The lowest σ level of charges 2 and −1 at R = 1.5, by local energies

In atomic units and in the 3D continuum, one electron has h = −∇²/2 − 2/r₁ + 1/r₂, with the two centres fixed 1.5 apart. Bound its lowest energy E.

Final and intermediate bounds are rounded outwards (lower ones down, upper ones up), with their coefficients and those of P rounded in the safe direction. Gaps come from the printed bounds.

1. One centre. Dropping 1/r₂ leaves an atom: E ≥ −2²/2 = −2.

2. Separation. Put ξ = (r₁ + r₂)/1.5, η = (r₂ − r₁)/1.5, x = (1 − η)/2 and ψ = (ξ + c)^σ·e^(βη − pξ)P(x), with σ = 1.5/(2p) − 1. Then hψ/ψ + 2p²/1.5² = (GP/P − f)/(2r₁r₂), where y = 1/(ξ + c),
f = σ[2pc + σ + 1 − 2(p(c² − 1) + cσ)y + (σ − 1)(c² − 1)y²] and GP = x(1 − x)(4(p² − β²)P + 4βP′ − P″) + (1 − 2x)((2β − 4.5)P − P′).
By Barta's inequality, P > 0 and GP ≥ P·max f prove that h is at least −2p²/R², with R the distance between the centres. P comes from the power series, and a polynomial is nonnegative on [0, 1] if its coefficients' running sums are.
At p = 1.31, σ = 1.5/2.62 − 1 ≈ −0.42748, and c = 1.14 gives f ≤ −1.521 − 0.081y + 0.183y² ≤ −1.518 for 0 < y ≤ 1/2.14.
With β = 1.5, P = 1 has GP + 1.518P = 0.018 + 0.8644x + 2.1356x², with running sums 0.018, 0.8824, 3.018.
So E ≥ −2·1.31²/1.5² ≥ −1.52543.
At p = 1.26, σ = 1.5/2.52 − 1 ≈ −0.40476, and c = 1.14 gives f ≤ −1.403 − 0.067y + 0.171y² ≤ −1.396 for 0 < y ≤ 1/2.14.
With β = 1.3, P = 1 − 0.504x has GP + 1.396P = 0.015616x + 1.3216384x² − 0.2064384x³, with running sums 0, 0.015616, 1.3372544, 1.130816.
So E ≥ −2·1.26²/1.5² = −1.4112.
At p = 1.242, σ = 1.5/2.484 − 1 ≈ −0.39614, and c = 1.134 gives f ≤ −1.3550 − 0.0745y + 0.1582y² ≤ −1.355 for 0 < y ≤ 1/2.134.
With β = 1.2, P = 1 − 0.745x + 0.024x² has GP + 1.355P = 0.003281x + 0.08762328x² + 0.185886864x³ − 0.009846144x⁴, with running sums 0, 0.003281, 0.09090428, 0.276791144, 0.266945.
So E ≥ −2·1.242²/1.5² ≥ −1.37117.
At p = 1.2394, σ = 1.5/2.4788 − 1 ≈ −0.39487, and c = 1.134 gives f ≤ −1.34890 − 0.07373y + 0.15751y² ≤ −1.34886 for 0 < y ≤ 1/2.134.
With β = 1.1, P = 1 − 0.952x + 0.179x² − 0.029x³ has GP + 1.34886P = 0.00086 + 0.00113472x + 0.00326063312x² + 0.02031537664x³ − 0.02192548352x⁴ + 0.03782903376x⁵, with running sums 0.00086, 0.00199472, 0.00525535312, 0.02557072976, 0.00364524624, 0.04147428.
So E ≥ −2·1.2394²/1.5² ≥ −1.36544.

3. A trial state. Take e^(−1.36ξ)Y with Y = 1 + 2.2η + 1.5η². The volume element is (ξ² − η²)dξ dη. So for charges Z₁ and Z₂ and a decay rate w in ξ, ⟨h⟩ = 2⟨w²(ξ² − 1) + (1 − η²)Y′²/Y² − R(Z₁ + Z₂)ξ − R(Z₁ − Z₂)η⟩/(R²⟨ξ² − η²⟩), with separate averages over ξ and η. The weight e^(−2.72ξ) on ξ > 1 gives ⟨ξ⟩ = 93/68 and ⟨ξ²⟩ = 4637/2312. Also
Y² = 1 + 4.4η + 7.84η² + 6.6η³ + 2.25η⁴ and (1 − η²)Y′² = 4.84 + 13.2η + 4.16η² − 13.2η³ − 9η⁴.
The weight Y² has mean 1219/300 on |η| < 1, and gives ⟨η⟩ = 836/1219, ⟨η²⟩ = 23339/42665 and ⟨(1 − η²)Y′²/Y²⟩ = 1328/1219. So
⟨h⟩ ≈ 2(1.36²·1.005623 + 1.089418 − 1.5·1.367647 − 4.5·0.6858080)/(1.5²(2.005623 − 0.5470292)), and ⟨h⟩ ≤ −1.33351.

Result: −1.36544 ≤ E ≤ −1.33351. Relative to the trial state's total binding, 1.33351, the gaps are 50.0% (one centre), 14.4% (P of degree 0), 5.8% (P of degree 1), 2.8% (P of degree 2) and 2.4% (P of degree 3). Numerical separation gives −1.36185 (uncertified), 0.00359 above the lower bound and 0.02834 below the upper. At p = 1.2394, the best functions of ξ and η would have max f ≈ −1.352406 and min GP/P ≈ −1.346718 (uncertified), where the proof has −1.34886 for both.
With the centres' own energy −2/1.5, the total lies between −2.69878 and −2.66684, at least 0.66684 below the separated limit −2.

Second case. One electron has h = −∇²/2 − 2/r₁ + 1/r₂, with the two centres fixed 2.2 apart.

1. One centre. As in the last case.

2. Separation. Put ξ = (r₁ + r₂)/2.2, η = (r₂ − r₁)/2.2, x = (1 − η)/2 and ψ = (ξ + c)^σ·e^(βη − pξ)P(x), with σ = 2.2/(2p) − 1. Then hψ/ψ + 2p²/2.2² = (GP/P − f)/(2r₁r₂), where y = 1/(ξ + c),
f = σ[2pc + σ + 1 − 2(p(c² − 1) + cσ)y + (σ − 1)(c² − 1)y²] and GP = x(1 − x)(4(p² − β²)P + 4βP′ − P″) + (1 − 2x)((2β − 6.6)P − P′).
At p = 2.01, σ = 2.2/4.02 − 1 ≈ −0.45274, and c = 1.1 gives f ≤ −2.249 − 0.068y + 0.139y² ≤ −2.249 for 0 < y ≤ 1/2.1.
With β = 2.2, P = 1 has GP + 2.249P = 0.049 + 1.2004x + 3.1996x², with running sums 0.049, 1.2494, 4.449.
So E ≥ −2·2.01²/2.2² ≥ −1.66947.
At p = 1.944, σ = 2.2/3.888 − 1 ≈ −0.43416, and c = 1.1 gives f ≤ −2.1024 − 0.0602y + 0.1308y² ≤ −2.1014 for 0 < y ≤ 1/2.1.
With β = 1.9, P = 1 − 0.7x has GP + 2.1014P = 0.0014 + 0.045564x + 0.2498752x² + 0.4735808x³, with running sums 0.0014, 0.046964, 0.2968392, 0.77042.
So E ≥ −2·1.944²/2.2² ≥ −1.56163.
At p = 1.941, σ = 2.2/3.882 − 1 ≈ −0.43328, and c = 1.1 gives f ≤ −2.0957 − 0.0597y + 0.1305y² ≤ −2.0945 for 0 < y ≤ 1/2.1.
With β = 1.9, P = 1 − 0.706x − 0.013x² has GP + 2.0945P = 0.0005 + 0.002407x + 0.070921156x² + 0.561337332x³ + 0.008189012x⁴, with running sums 0.0005, 0.002907, 0.073828156, 0.635165488, 0.6433545.
So E ≥ −2·1.941²/2.2² ≥ −1.55682.
At p = 1.9391, σ = 2.2/3.8782 − 1 ≈ −0.43273, and c = 1.0994 gives f ≤ −2.09048 − 0.06152y + 0.12938y² ≤ −2.09042 for 0 < y ≤ 1/2.0994.
With β = 1.8, P = 1 − 0.91x + 0.134x² − 0.03x³ has GP + 2.09042P = 0.00042 + 0.00015304x + 0.0000849716x² + 0.06566179056x³ + 0.12680862064x⁴ + 0.0624130572x⁵, with running sums 0.00042, 0.00057304, 0.0006580116, 0.06631980216, 0.1931284228, 0.25554148.
So E ≥ −2·1.9391²/2.2² ≥ −1.55377.

3. A trial state. Take e^(−2.1ξ)Y with Y = 1 + 2.7η + 4.4η² + 3η³. The weight e^(−4.2ξ) on ξ > 1 gives ⟨ξ⟩ = 26/21 and ⟨ξ²⟩ = 701/441. Also
Y² = 1 + 5.4η + 16.09η² + 29.76η³ + 35.56η⁴ + 26.4η⁵ + 9η⁶ and (1 − η²)Y′² = 7.29 + 47.52η + 118.75η² + 110.88η³ − 45.04η⁴ − 158.4η⁵ − 81η⁶.
The weight Y² has mean about 14.761048 on |η| < 1, and gives ⟨η⟩ ≈ 0.7806647, ⟨η²⟩ ≈ 0.6524830 and ⟨(1 − η²)Y′²/Y²⟩ ≈ 1.781303. So
⟨h⟩ ≈ 2(2.1²·0.589569 + 1.781303 − 2.2·1.238095 − 6.6·0.7806647)/(2.2²(1.589569 − 0.6524830)), and ⟨h⟩ ≤ −1.54112.

Result: −1.55377 ≤ E ≤ −1.54112. Relative to the trial state's total binding, 1.54112, the gaps are 29.8% (one centre), 8.3% (P of degree 0), 1.3% (P of degree 1), 1.0% (P of degree 2) and 0.82% (P of degree 3). Numerical separation gives −1.55185 (uncertified). At p = 1.9391, the best functions of ξ and η would have max f ≈ −2.092742 and min GP/P ≈ −2.088456 (uncertified), where the proof has −2.09042 for both.
With the centres' own energy −2/2.2, the total lies between −2.46287 and −2.45021, at least 0.45021 below the separated limit −2.

Third case. One electron has h = −∇²/2 − 2/r₁ + 1/r₂, with the two centres fixed 3.2 apart.

1. One centre. As in the last case.

2. Separation. Put ξ = (r₁ + r₂)/3.2, η = (r₂ − r₁)/3.2, x = (1 − η)/2 and ψ = (ξ + c)^σ·e^(βη − pξ)P(x), with σ = 3.2/(2p) − 1. Then hψ/ψ + 2p²/3.2² = (GP/P − f)/(2r₁r₂), where y = 1/(ξ + c),
f = σ[2pc + σ + 1 − 2(p(c² − 1) + cσ)y + (σ − 1)(c² − 1)y²] and GP = x(1 − x)(4(p² − β²)P + 4βP′ − P″) + (1 − 2x)((2β − 9.6)P − P′).
At p = 3, σ = 3.2/6 − 1 ≈ −0.46667, and c = 1.1 gives f ≤ −3.328 + 0.109y + 0.144y² ≤ −3.243 for 0 < y ≤ 1/2.1.
With β = 3.2, P = 1 has GP + 3.243P = 0.043 + 1.44x + 4.96x², with running sums 0.043, 1.483, 6.443.
So E ≥ −2·3²/3.2² = −225/128 ≥ −1.75782.
At p = 2.947, σ = 3.2/5.894 − 1 ≈ −0.45707, and c = 1.072 gives f ≤ −3.1361 − 0.0460y + 0.0994y² ≤ −3.1351 for 0 < y ≤ 1/2.072.
With β = 2.9, P = 1 − 0.67x has GP + 3.1351P = 0.0051 + 0.032719x + 0.84427588x² + 0.73648812x³, with running sums 0.0051, 0.037819, 0.88209488, 1.618583.
So E ≥ −2·2.947²/3.2² ≥ −1.69626.
At p = 2.943, σ = 3.2/5.886 − 1 ≈ −0.45634, and c = 1.072 gives f ≤ −3.1274 − 0.0457y + 0.0992y² ≤ −3.1263 for 0 < y ≤ 1/2.072.
With β = 3, P = 1 − 0.474x − 0.142x² has GP + 3.1263P = 0.0003 + 0.0015298x + 0.079741296x² + 1.935738672x³ − 0.192410568x⁴, with running sums 0.0003, 0.0018298, 0.081571096, 2.017309768, 1.8248992.
So E ≥ −2·2.943²/3.2² ≥ −1.69166.

3. A trial state. Take e^(−3.1ξ)Y with Y = 1 + 2.5η + 5η² + 10η³ + 7η⁴. The weight e^(−6.2ξ) on ξ > 1 gives ⟨ξ⟩ = 36/31 and ⟨ξ²⟩ = 1321/961. Also
Y² = 1 + 5η + 16.25η² + 45η³ + 89η⁴ + 135η⁵ + 170η⁶ + 140η⁷ + 49η⁸ and (1 − η²)Y′² = 6.25 + 50η + 243.75η² + 690η³ + 1210η⁴ + 940η⁵ − 676η⁶ − 1680η⁷ − 784η⁸.
The weight Y² has mean 67973/1260 on |η| < 1, and gives ⟨η⟩ = 57340/67973, ⟨η²⟩ ≈ 0.7348172 and ⟨(1 − η²)Y′²/Y²⟩ ≈ 2.702985. So
⟨h⟩ ≈ 2(3.1²·0.37461 + 2.702985 − 3.2·1.161290 − 9.6·0.8435702)/(3.2²(1.374610 − 0.7348172)), and ⟨h⟩ ≤ −1.68249.

Result: −1.69166 ≤ E ≤ −1.68249. Relative to the trial state's total binding, 1.68249, the gaps are 18.9% (one centre), 4.5% (P of degree 0), 0.82% (P of degree 1) and 0.55% (P of degree 2). Numerical separation gives −1.68890 (uncertified). At p = 2.943, the best functions of ξ and η would have max f ≈ −3.12791 and min GP/P ≈ −3.11908 (uncertified), where the proof has −3.1263 for both.
With the centres' own energy −2/3.2, the total lies between −2.31666 and −2.30749, at least 0.30749 below the separated limit −2.